How low can the lattice energy of rigid-ion BaFBr be, over all crystal structures?

Ions are modelled as classical hard spheres with central point charges: Ba²⁺ of radius 1.4 Å, F⁻ of radius 1.35 Å and Br⁻ of radius 1.95 Å. Two ions that don't overlap have the energy Z_i Z_j/r, with r in Å, so the unit is e²/(4πε₀ Å), about 14.4 eV. The radii only define a model, which needn't reproduce a real compound. Bound E₀, the infimum of the Ewald energy per formula unit over all periodic arrangements with the composition BaFBr, at any density and with any cell.

Bounds are rounded outwards (lower ones down, upper ones up), and the separate crystals' energies up. Gaps come from the printed bounds, as does the final percentage saved, which is rounded up.

Onsager spreads each charge over its ion's surface. By Newton's theorem no pair energy changes, and the total with the self-energies Z²/(2R) is a nonnegative field energy. So E₀ ≥ −(4/1.4 + 1/1.35 + 1/1.95)/2 ≈ −(2.8571 + 0.7407 + 0.5128)/2 ≥ −2.056. Shells of like sign may overlap, since that only lowers their repulsion. So the cations' shells can grow by δ if the anions' shrink by δ. The best δ solves 4/(1.4 + δ)² = 1/(1.35 − δ)² + 1/(1.95 − δ)², and δ = 0.33 gives E₀ ≥ −(4/1.73 + 1/1.02 + 1/1.62)/2 ≈ −(2.3121 + 0.9804 + 0.6173)/2 ≥ −1.955.

The contact distances are Ba–Ba 2.8, Ba–F 2.75, Ba–Br 3.35, F–F 2.7, F–Br 3.3, Br–Br 3.9, and the radius ratios are 1.04 and 0.72. Each structure type (or its antitype) below has its free parameters tuned within a range and is shrunk until ions touch. Only the nearest shells are listed.
type | F around Ba | Br around Ba | touching, to 0.5% | volume (Å³) | E, at most
PbFCl (c/a = 1.69) | 4 at 2.75, 8 at 5.27 | 5 at 3.35, 1 at 4.23 | Ba–F, Ba–Br, Br–Br | 76.6 | −1.6860
half-Heusler | 4 at 3.35, 12 at 6.41 | 4 at 3.35, 12 at 6.41 | Ba–Br | 116 | −1.5041
The first is P4/nmm (origin choice 1) with a = 4.496 and c/a = 1.686, Ba at (0, 1/2, 0.209), F at (0, 0, 0), Br at (0, 1/2, 0.651). Separate crystals, (1/2) BaF₂ (fluorite type, −1.8322 each) + (1/2) BaBr₂ (fluorite type, −1.4918 each), give −1.6620.
The PbFCl type lies 0.269 above the better smearing bound. No shells overlap in it, so all of that is field energy.

More generally, replace each pair energy by a smooth h_ij(r) that is no larger beyond contact. If the matrix of Fourier transforms ĥ_ij(k) is positive semidefinite, the sum of h over all pairs and self-pairs is a sum of squares over k, so E₀ ≥ −[h_BaBa(0) + h_FF(0) + h_BrBr(0)]/2. A semidefinite program takes h_ij as a Gaussian-smoothed pair energy plus a polynomial in r² times a Gaussian, and interval arithmetic verifies it. Its dual is the relaxed optimum, a set of neighbour shells (uncertified, and counted only above 0.02 neighbours) that no crystal need have. Gaps are relative to the best lattice energy found.
method | F touching Ba | Br touching Ba | h_BaBa(0), h_FF(0), h_BrBr(0) | lower bound | gap | seconds (per Gaussian width)
ionic radii | – | – | 2.857, 0.741, 0.513 | −2.056 | 22% | –
shifted radii | – | – | 2.312, 0.980, 0.617 | −1.955 | 16% | –
degree 3 | 7.97 | 5.09 | 2.177, 0.889, 0.551 | −1.809 | 7.3% | 0.4
degree 7 | 6.85 | 4.23 | 2.11317, 0.86314, 0.54374 | −1.7601 | 4.4% | 0.6
degree 15 | 6.68 | 4.09 | 2.120412, 0.851764, 0.538833 | −1.7556 | 4.1% | 1.1
degree 23 | 6.68 | 4.09 | 2.1200, 0.8519, 0.5389 | −1.7554 | 4.1% | 2.2
So −1.7554 ≤ E₀ ≤ −1.6860.

nearest shells | relaxed optimum | PbFCl type
Ba around Ba | 12.3 at 4.32, 7.78 at 6.40 | 8 at 4.49–4.50, 4 at 5.44
F around Ba | 6.68 at 2.75, 15 at 5.14 | 4 at 2.75, 8 at 5.27
Br around Ba | 4.09 at 3.35, 8.69 at 5.90 | 5 at 3.35, 1 at 4.23
F around F | 5.8 at 2.70, 13.4 at 4.46 | 4 at 3.18, 4 at 4.50
Br around F | 5.41 at 3.50, 9.15 at 5.20 | 4 at 3.47, 4 at 5.42
Br around Br | 4.54 at 6.01, 7.64 at 6.90 | 4 at 3.92, 4 at 4.50
Without the hard cores between like charges, the gap grows by less than a hundredth of itself.

So forming BaFBr from the separate crystals above can save at most 5.7% of their lattice energy.